Weighted clusters for the SU(4) Heisenberg model on the frustrated bilayer triangular lattice, J = (1, 0.5, 0.2)

SU(4) spins, each with four colours, sit on the infinite frustrated bilayer triangular lattice. Its 2D cell has two sites (A1, A2), and A1(1,0) is A1 shifted by (1,0) cells. Each cell's 13 bonds form three symmetry classes:
class 1, J₁ = 1: A1–A1(1,0), A1–A1(0,1), A1–A1(1,−1), A2–A2(1,0), A2–A2(0,1), A2–A2(1,−1) (in a layer, making separate nets)
class 2, J₂ = 0.5: A1–A2 (rungs, making dimers)
class 3, J₃ = 0.2: A1–A2(1,0), A1–A2(−1,0), A1–A2(0,1), A1–A2(0,−1), A1–A2(1,−1), A1–A2(−1,1) (diagonals between the layers, making a connected net)
H = Σ J Pᵢⱼ counts each bond once. Pᵢⱼ swaps two sites' colours. Bound the ground-state energy per site, e.

Bounds are rounded outwards (lower ones down, upper ones up), and a tiny safety margin can shift even round values. Gaps and percentages come from the printed numbers.

Let p₁, p₂, p₃ be the means of ⟨P⟩ over each class. Then e = 3p₁ + 0.25 p₂ + 0.6 p₃. The contents of Young diagrams with at most four rows show 6p₁ ≥ −3 on a six-arm star (A1, A1(1,0), A1(−1,0), A1(0,1), A1(0,−1), A1(1,−1), A1(−1,1)), 6p₁ + p₂ ≥ −3 on a seven-arm star (A1, A2, A1(1,0), A1(−1,0), A1(0,1), A1(0,−1), A1(1,−1), A1(−1,1)) and 6p₁ + 6p₃ ≥ −3 on a twelve-arm star. Multiplying by 0.15, 0.25 and 0.1 and summing gives e ≥ −1.5000.

Any state bounds e from above. These repeat a unit along the given cell vectors, perhaps with commuting or disjoint gates on top, so that interval arithmetic can evaluate them on the infinite lattice.
optimized unit | repeated by | e ≤
six unentangled spins | (1,1) (1,−2) | 0.1667
two 8-site clusters | (2,0) (2,−4) | −0.6548
two 8-site clusters joined by eight 2-site gates | (2,0) (2,−4) | −0.6548

For Anderson's cluster bound, spread one cell's total couplings, 6 for p₁, 0.5 for p₂ and 1.2 for p₃, over the matching terms in a cluster, to make an operator W. Averaged over its symmetry copies, ⟨W⟩ = 2e in the ground state, so e ≥ λ/2 for its lowest eigenvalue λ. The weights can be tuned, and other terms added with weights that cancel over equivalent places, since neither changes that average. These are five of 38 clusters tried with tuned weights, each the best trade-off of bound and simplicity in its size range, except II, picked as a weaker contrast:
I, a triangle with two of its 17 neighbours: A1, A2, A2(1,0), A2(0,−1), A2(−1,1)
II, a 6-site simplex: A1, A2, A1(1,0), A1(0,1), A2(1,0), A2(0,1)
III, a 5-site simplex with two of its 19 neighbours: A1, A2, A1(1,0), A2(1,0), A2(0,1), A2(1,1), A2(−1,1)
IV, A1 with seven of its 13 neighbours: A1, A2, A1(1,0), A1(−1,0), A1(0,1), A1(0,−1), A1(1,−1), A1(−1,1)
V, a class-1 bond with eight of its 18 neighbours: A1, A1(1,0), A2, A2(1,0), A1(0,1), A1(1,−1), A1(0,−1), A1(1,1), A1(−1,1), A1(2,−1)

The table has certified lower bounds on e, with the number of free weights in brackets. The gap is from a row's best bound to the best trial state's energy, relative to 1.6173, that state's depth below the infinite-temperature energy 0.9625.
cluster | sites | bonds by class | equal weights | tuned weights | added pair terms | added three-site terms | gap | seconds
I | 5 | 3+1+3 | −2.7883 | none free | none free | none free | 132% | <0.1
II | 6 | 6+3+6 | −2.9059 | none free | none free | none free | 139% | <0.1
III | 7 | 8+2+6 | −2.3447 | −2.0209 (6) | none free | −1.9827 (15) | 82% | 0.6
IV | 8 | 12+1+6 | −1.9514 | −1.5501 (1) | none free | −1.5501 (2) | 55% | 0.4
V | 10 | 14+2+10 | −1.8588 | −1.5945 (6) | −1.5206 (9) | not run | 54% | 5
On V, tuned weights close 22% of the gap from −1.8588 and added pair terms 6.1%. The 5 sites of I beat the 6 of II by 0.1176.

Number the sites of IV from 1 to 8. Each row's terms share its weight evenly.
for | terms | equal weight | mean in a ground state of that W | tuned weight
p₁ | 1–3, 1–4, 1–5, 1–6, 1–7, 1–8 | 3 | −0.500 | 6
p₁ | 3–5, 3–7, 4–6, 4–8, 5–8, 6–7 | 3 | −0.768 | 0
p₂ | 1–2 | 0.5 | 1.000 | 0.5
p₃ | 2–3, 2–4, 2–5, 2–6, 2–7, 2–8 | 1.2 | −0.500 | 1.2
Equal weights let p₁ be −0.768 on 3–5 but −0.500 on the equivalent 1–3. Tuning gives these two terms the weights 0 and 1.0, and both means become −0.495 in a mixture of the tuned W's lowest states. For the Young diagrams [2,2,2,2], [3,2,2,1], [4,2,1,1], [3,3,1,1], [5,1,1,1], W's lowest levels are −3.1000, −3.1000, −2.9358, −2.9000, −2.9000, and no other sector goes below the least of them. With these rounded weights, interval Cholesky factorization proves W ≥ −3.1001, so e ≥ −1.5501.

No cluster here improves on the −1.5000 worked out above. So −1.5000 ≤ e ≤ −0.6548, which is 0.8215 to 1.6667 below the unentangled state's 0.1667.
uncertified mean | optimum of cluster V | best trial state | difference × coefficient in e
p₁ | −0.4975 | −0.2891 | 0.6252
p₂ | 0.2351 | 0.2500 | 0.0037
p₃ | −0.1444 | 0.2500 | 0.2366
The last column adds up to 0.8655, which differs from cluster V's gap of 0.8658 owing to rounding.

Retuning cluster IV, without added terms, at other values of J₃ gives these bounds, beside its uncertified means:
J₃ | e ≥ | p₁ | p₂ | p₃
−0.4 | −2.0993 | −0.48 | −0.08 | 0.52
−0.2 | −1.7880 | −0.49 | −0.04 | 0.52
0 | −1.4794 | −0.49 | −0.001 | 0.51
0.4 | −1.8501 | −0.50 | 1.00 | −0.50
0.6 | −2.1501 | −0.50 | 1.00 | −0.50
1 | −2.7501 | −0.50 | 1.00 | −0.50
Used as a trial state at another J₃, the original ground state has energy e + (3p₃)(J₃ − 0.2), which can't be below that row's bound. Since e ≤ −0.6548, J₃ = 1 gives p₃ ≥ (−2.7501 + 0.6548)/2.4 ≥ −0.874 and J₃ = −0.4 gives p₃ ≤ (−2.0993 + 0.6548)/(−1.8) ≤ 0.803.